The vorticity at which a superconducting disc nucleates in a uniform field

The linearized Ginzburg–Landau operator H = (−i∇ − A)² − 6r² acts on the continuum disc r < 1, with ∂ψ/∂r = −½ψ at r = 1. The field is B = 8, plus a line of 2/3 flux quanta at the centre, where ψ vanishes, so A_φ = (2/3)/r + 4r. Which angular factor e^(imφ) has the lowest level E, and what is E?

Bounds, including those on the potential, are rounded outwards (lower ones down, upper ones up). Gaps come from the printed numbers.

The enclosed flux is Φ = 2/3 + 4r² quanta, and sector m has the potential (m − Φ)²/r² − 6r². Since 2/3 ≤ Φ ≤ 14/3, any m < 0 or m > 5 has a higher potential everywhere than the nearer of those two, and can't be lowest. Put x = r² and write the radial function as r^|m − 2/3| f(x). For f > 0 obeying the boundary conditions, a sector's lowest level lies within the range of Hf/f (Barta). When its numerator and denominator are expanded in x^j(1 − x)^(n − j), with n the larger degree, Hf/f is a weighted mean of the ratios of their coefficients. Numerical solutions suggest separating the sectors at 1.67.

The potential alone exceeds 9.5 for m = 0.

m = 3: Hf = [−12x f″ − 40f′ − (56 − 30x)f]/3, with f′(1) = −(17/12)f(1).
  f = 158 − 239x + 182x² − 88x³ + 27x⁴ − 4x⁵, f′ = −239 + 364x − 264x² + 108x³ − 20x⁴,
  Hf/f = (712 − 804x − 466x² + 2180x³ − 2392x⁴ + 1034x⁵ − 120x⁶)/(474 − 717x + 546x² − 264x³ + 81x⁴ − 12x⁵).
The ratios are 712/474 ≈ 1.50, 3468/2127 ≈ 1.63, 6194/4071 ≈ 1.52, 6516/4230 ≈ 1.54, 3992/2505 ≈ 1.59, 1178/801 ≈ 1.47, 144/108 ≈ 1.33, all below 1.67.

m = 1: Hf = [−12x f″ − 16f′ − (8 − 30x)f]/3, with f′(1) = −(5/12)f(1).
  f = 25 − 21x + 8x², f′ = −21 + 16x,
  Hf/f = (136 + 470x − 694x² + 240x³)/(75 − 63x + 24x²).
The ratios are 136/75 ≈ 1.81, 878/162 ≈ 5.42, 654/123 ≈ 5.32, 152/36 ≈ 4.22, all above 1.67.

m = 2: Hf = [−12x f″ − 28f′ − (32 − 30x)f]/3, with f′(1) = −(11/12)f(1).
  f = 77 − 103x + 77x² − 37x³ + 12x⁴ − 2x⁵, f′ = −103 + 154x − 111x² + 48x³ − 10x⁴,
  Hf/f = (420 − 554x + 218x² + 422x³ − 734x⁴ + 424x⁵ − 60x⁶)/(231 − 309x + 231x² − 111x³ + 36x⁴ − 6x⁵).
The ratios are 420/231 ≈ 1.82, 1966/1077 ≈ 1.83, 3748/2151 ≈ 1.74, 4154/2343 ≈ 1.77, 2600/1464 ≈ 1.78, 844/498 ≈ 1.69, 136/72 ≈ 1.89, all above 1.67.

m = 4: Hf = [−12x f″ − 52f′ − (80 − 30x)f]/3, with f′(1) = −(23/12)f(1).
  f = 71 − 117x + 86x² − 34x³ + 6x⁴, f′ = −117 + 172x − 102x² + 24x³,
  Hf/f = (404 + 482x − 2638x² + 3188x³ − 1500x⁴ + 180x⁵)/(213 − 351x + 258x² − 102x³ + 18x⁴).
The ratios are 404/213 ≈ 1.90, 2502/714 ≈ 3.50, 3330/984 ≈ 3.38, 2206/696 ≈ 3.17, 910/249 ≈ 3.65, 116/36 ≈ 3.22, all above 1.67.

m = 5: Hf = [−12x f″ − 64f′ − (104 − 30x)f]/3, with f′(1) = −(29/12)f(1).
  f = 95 − 163x + 106x² − 26x³, f′ = −163 + 212x − 78x²,
  Hf/f = (552 + 3690x − 9050x² + 5884x³ − 780x⁴)/(285 − 489x + 318x² − 78x³).
The ratios are 552/285 ≈ 1.94, 5898/651 ≈ 9.06, 5332/561 ≈ 9.50, 1062/231 ≈ 4.60, 296/36 ≈ 8.22, all above 1.67.

So the ground state has m = 3. Polynomials fitted to flatten Hf/f about the numerical energies, checked exactly, for it and for m = 2, which lies about 0.280 higher:
degree | E ≥ | E ≤ | m = 2 level ≥ | ≤ | E's gap/splitting | seconds
3 | 0.8 | 2.1 | 1.36 | 2.11 | 4.6 | 0.007
4 | 1.42 | 1.58 | 1.738 | 1.827 | 0.57 | 0.01
6 | 1.50392 | 1.50491 | 1.78403 | 1.78463 | 0.0035 | 0.02
8 | 1.5044167 | 1.5044202 | 1.7843338 | 1.7843359 | 1.3e-5 | 0.03
11 | 1.50441846382 | 1.50441846409 | 1.78433486483 | 1.78433486499 | 9.6e-10 | 0.03

The candidate sectors' lowest levels are about 13.709 (m = 0), 3.941 (m = 1), 1.784 (m = 2), 1.504 (m = 3), 3.310 (m = 4) and 7.257 (m = 5). The commutator bound H ≥ B − 6r² would claim 2, which is false here: it omits a boundary term.

The lowest sector as B is scaled, with the flux line fixed:
factor | m | lower | upper
0.3 | 1 | −1.3568 | −1.3567
0.55 | 1 | −0.2018 | −0.2017
0.85 | 2 | 0.7995 | 0.7996
1 | 3 | 1.5044 | 1.5045
1.1 | 3 | 1.7996 | 1.7997